Ising model on the square lattice of alternating rows, with J₁, J₁′, J₁″ and Y

The infinite square lattice of alternating rows consists of the integer points (x, y), of type A for even y and B for odd y, with metric R² = x² + y². Each site has a spin σ = ±1, and H = Σ J σᵢσⱼ + Σ Y σᵢσⱼσₖσₗ, counting each pair once, with couplings labelled by symmetry class. Y acts on every image of the square (0,0), (1,0), (0,1), (1,1) (1 per site).

class | R² | example | pairs per site
1 | 1 | (0,0) to (0,1), A–B | 1
1′ | 1 | (0,0) to (1,0), A–A | 1/2
1″ | 1 | (0,1) to (1,1), B–B | 1/2

Bound the ground-state energy per site, E₀, for (J₁, J₁′, J₁″, Y) = (6, 5, −6, 1), (3, −2, 2, 1) and (3, −3, −1, 1).

With spatial averages C = ⟨σᵢσⱼ⟩ and U = ⟨σᵢσⱼσₖσₗ⟩, the energy per site is E = J₁C₁ + (1/2)J₁′C₁′ + (1/2)J₁″C₁″ + YU. An inequality that holds in every state of a small cluster can be averaged over all the cluster's symmetry images. That makes it a linear constraint on these moments in any configuration, periodic or not. Below, a, b, c, … are the values on a cluster's sites, in order, and brackets give the classes of their pairs. Each step adds a constraint that the last optimum violates, and minimizes E again. The steps were picked from a wider search, with the final certificate known.

For (6, 5, −6, 1), E = 6C₁ + (5/2)C₁′ − 3C₁″ + U. Term by term, E ≥ −25/2 at the moments (C₁, C₁′, C₁″, U) = (−1, −1, 1, −1).
On the square a (1,0), b (0,0), c (0,1), d (1,1) [bc, da in class 1; ab in 1′; cd in 1″], one of a ≠ b, b ≠ c, c = d, d ≠ a must fail. Their failure rates obey (1 + C₁′)/2 + 2(1 + C₁)/2 + (1 − C₁″)/2 ≥ 1, or L₁ = 2 + 2C₁ + C₁′ − C₁″ ≥ 0. It was −2 at the last optimum; now linear programming gives E ≥ −15/2 at (−1, 1, 1, −1).
On the square a (0,0), b (1,0), c (0,1), d (1,1), add these lines, whose means follow the arrows:
  ac + bd → 2C₁
  abcd → U
Over 2⁴ states the least sum is −1, so L₂ = 1 + 2C₁ + U ≥ 0. It was −2; now E ≥ −13/2 at (0, −1, 1, −1).
The certificate is E + 13/2 = 2L₁ + L₂ + (1/2)(1 + C₁′) + (1 − C₁″), in which no term is negative. From above, a search of periodic cells suggests σ = −1 only where 2x + y ≡ 0 mod 4 (4-site cell). Per cell 2 of 4, 2 of 2 and 0 of 2 pairs are antiparallel, which matches the optimum, so E₀ = −13/2.
Relative to the ordering energy (a uniformly random configuration’s energy minus this one’s), 13/2, the gap went 92%, 15%, 0, and dropping one constraint reopens it to 62% (L₁) or 15% (L₂). The simpler choice of σ = +1 on type A and σ = −1 on type B has moments (−1, 1, 1, 1), so the certificate's nonzero term is 1 + C₁′ = 2, and it lies (1/2)·2 = 1 above the lower bound.

For (3, −2, 2, 1), E = 3C₁ − C₁′ + C₁″ + U. With L₁ and L₂, E ≥ −4 at (−1, 1, −1, 1).
On the sites of L₁, one of a = b, b ≠ c, c ≠ d, d ≠ a must fail. Their failure rates obey (1 − C₁′)/2 + 2(1 + C₁)/2 + (1 + C₁″)/2 ≥ 1, or L₃ = 2 + 2C₁ − C₁′ + C₁″ ≥ 0. It was −2; now E ≥ −3 at (0, 1, −1, −1).
The certificate is E + 3 = L₂ + (1/2)L₃ + (1/2)(1 − C₁′) + (1/2)(1 + C₁″). Take σ = +1 only where 2x + y ≡ 1 mod 4 (4-site cell). Per cell 2 of 4, 0 of 2 and 2 of 2 pairs are antiparallel, which matches the optimum, so E₀ = −3.
Relative to the ordering energy, 3, the gap went 33%, 0, and dropping one constraint reopens it to 33% (L₂) or 33% (L₃). For general couplings the multipliers are Y on L₂, (J₁ − 2Y)/2 on L₃, (2Y − J₁ − J₁′)/2 on (1 − C₁′) and (J₁″ + 2Y − J₁)/2 on (1 + C₁″). Varying J₁″ alone, the proof holds for J₁″ ≥ 1. Below 1 the structure is beaten by σ = +1 on type A and σ = −1 on type B, with moments (−1, 1, 1, 1).

For (3, −3, −1, 1), E = 3C₁ − (3/2)C₁′ − (1/2)C₁″ + U. With L₁ to L₃, E ≥ −4 at (−1, 1, 1, 1).
The certificate is E + 4 = L₂ + (1 + C₁) + (3/2)(1 − C₁′) + (1/2)(1 − C₁″). Take σ = +1 on type A and σ = −1 on type B. Per cell 2 of 2, 0 of 1 and 0 of 1 pairs are antiparallel, which matches the optimum, so E₀ = −4.
Relative to the ordering energy, 4, dropping one constraint reopens the gap to 50% (L₂). As U = 1 + L₂ − 2(1 + C₁), and U ≤ 1 always, any configuration within ε of E₀ has 1 − 2ε ≤ U ≤ 1.

The searches whose results were kept took 0.02 s, with candidate clusters and inequalities already listed.